Sum-rule bounds on the π polarizability of CH₂CHCHS

C₃H₄S is the planar all-trans zigzag CH₂–CH–CH–S, numbered 1 to 4 in that order. Its chain bonds lie in the yz plane at ±30° to +y, with the even atoms towards +z, and all its angles are 120°. It has C1–C2 = 1.35, C2–C3 = 1.45, C3–S4 = 1.64 and C–H = 1.09 Å. Ĥ is the Coulomb Hamiltonian of 4 π electrons (34 more are frozen) in 4 orbitals: π₁² π₂² of Hartree–Fock (RHF) in cc-pVDZ, and the 2 virtual π combinations closest to the STO-3G space. Its rounded integrals define a finite-basis problem, not the continuum one. Energies are in Eh, with totals counted from E(RHF) = −513.427 Eh. The Fock levels are π₁ −0.466 (33% on C2), π₂ −0.348 (45% on S4), π₃ 0.116 (38% on C3) and π₄ 0.322 (46% on C2). Percentages are uncertified weights of orbitals on atoms and, below, of vectors in excitations i → a of the RHF determinant (only the largest are listed).

ψ is the lowest of 20 ¹A′ states (in Cs). An excited state n, at ω above it, has strength s = |⟨n|Y|ψ⟩|², where Y sums the electrons' coordinates. Bound α_yy = 2Σs/ω, and likewise α_zz, in atomic units, from the sums m_k = Σsωᵏ, which are expectation values in ψ, and a sharp floor under ω. Bounds are rounded outwards. Widths are taken from the printed bounds; other table entries, intermediate steps and diagnostics use unrounded values.

Y takes ψ into 19 excited ¹A′ states, as 91% π₂ → π₃. The lowest (31% π₁ → π₃) has ω ≥ Δ = 0.294. Both ψ and Δ come from an untimed diagonalization, and are then verified. The sums are m₀ = 5.06484, m₁ = 1.71745, m₂ = 0.611812 and m₃ = 0.235337. Putting every ω at Δ gives Unsöld's α_yy ≤ 2m₀/Δ = 10.130/0.294 ≈ 34.5. The mean is a₁ = m₁/m₀ = 0.33909, so by convexity α_yy ≥ 10.130/0.33909 ≈ 29.8. With the variance b₁² = m₂/m₀ − a₁² ≈ 0.00581, the worst case is a 2×2 matrix with elements a₁, b₁ and a* that has one level at Δ. That needs a* = 0.294 + 0.00581/(0.33909 − 0.294) ≈ 0.4229, so α_yy ≤ 10.130/(0.33909 − 0.00581/0.4229) ≈ 31.2. From m₃ the true element is a₂ ≈ 0.6079, and 10.130/(0.33909 − 0.00581/0.6079) > 30.73 is a lower bound again. In general the sums through m_2k fix k Lanczos steps, and α_yy = 2m₀/(a₁ − b₁²/(a₂ − b₂²/…)). As the derivatives of 1/ω alternate in sign, this is too low when cut off after a_k (Gauss), and too high when closed by the a* that puts a pole at Δ (Radau):
k | a_k | b_k | a* | α_yy ≥ | ≤ | width/middle
1 | 0.3391 | 0.07623 | 0.4229 | 29.8 | 31.2 | 4.6%
2 | 0.6079 | 0.2007 | 0.5116 | 30.73 | 30.88 | 0.49%
3 | 0.9864 | 0.2562 | 0.4322 | 30.803 | 30.817 | 0.045%
4 | 1.086 | 0.3323 | 0.4628 | 30.8083 | 30.8098 | 0.0049%

The 4 steps take 0.2 ms. At k = 2, Gauss puts the rounded strengths 4.735 at 0.319 and 0.330 at 0.628, and Radau 3.074 at 0.294, 1.894 at 0.390 and 0.096 at 0.774. The uncertified spectrum's main lines are 4.45 at 0.313 (87% π₂ → π₃), 0.155 at 0.448 (52% π₁ → π₃) and 0.379 at 0.531 (32% π₁ → π₄). Radau's pole at Δ gives 68% of its bound, but the real level only 0.024% of α_yy. The upper side has 48% of the unrounded slack. The oscillator strengths sum to 2m₁ = 3.43, against 4 active electrons.

Z takes ψ into 19 excited ¹A′ states, as 51% π₁ → π₄, 37% π₂ → π₃ and 5.9% π₁ → π₃. The lowest (31% π₁ → π₃) has ω ≥ Δ = 0.294. Here m₀ = 1.220, so α_zz ≤ 2.441/0.294 ≈ 8.31, and then:
k | a_k | b_k | a* | α_zz ≥ | ≤ | width/middle
1 | 0.4637 | 0.1334 | 0.3989 | 5.26 | 5.83 | 10%
2 | 0.4964 | 0.1670 | 0.5800 | 5.704 | 5.757 | 0.92%
3 | 0.8455 | 0.2899 | 0.6106 | 5.7385 | 5.7459 | 0.13%

By each table's last row, the difference α_yy − α_zz lies in [25.0624, 25.0713], and its sign is settled at k = 1. At a frequency ν < 0.294, 2/ω becomes 1/(ω − ν) + 1/(ω + ν). At k = 4, the ν² coefficient of α_yy lies in [299.43, 299.67], and α_yy(ν) in:
ν | k = 1 | k = 2 | k = 4
0.088 | [32.0, 33.9] | [33.20, 33.46] | [33.3222, 33.3263]
0.18 | [41.5, 47.5] | [44.7, 46.1] | [45.195, 45.242]
0.26 | [72.4, 125.3] | [89.7, 113.8] | [94.7, 97.0]

Changing C1–C2 from 1.35 Å, with new orbitals:
C1–C2 | Δ | m₀ | a₁ | b₁ | α_yy at k = 1 | at k = 4
1.20 Å | 0.328 | 4.633 | 0.3698 | 0.0954 | [25.0, 26.3] | [26.1946, 26.1955]
1.50 Å | 0.249 | 5.425 | 0.3171 | 0.0682 | [34.2, 35.9] | [35.1208, 35.1227]
1.60 Å | 0.226 | 5.620 | 0.3061 | 0.0677 | [36.7, 38.8] | [37.7246, 37.7286]

So α_yy rises at each step from 1.20 Å to 1.60 Å.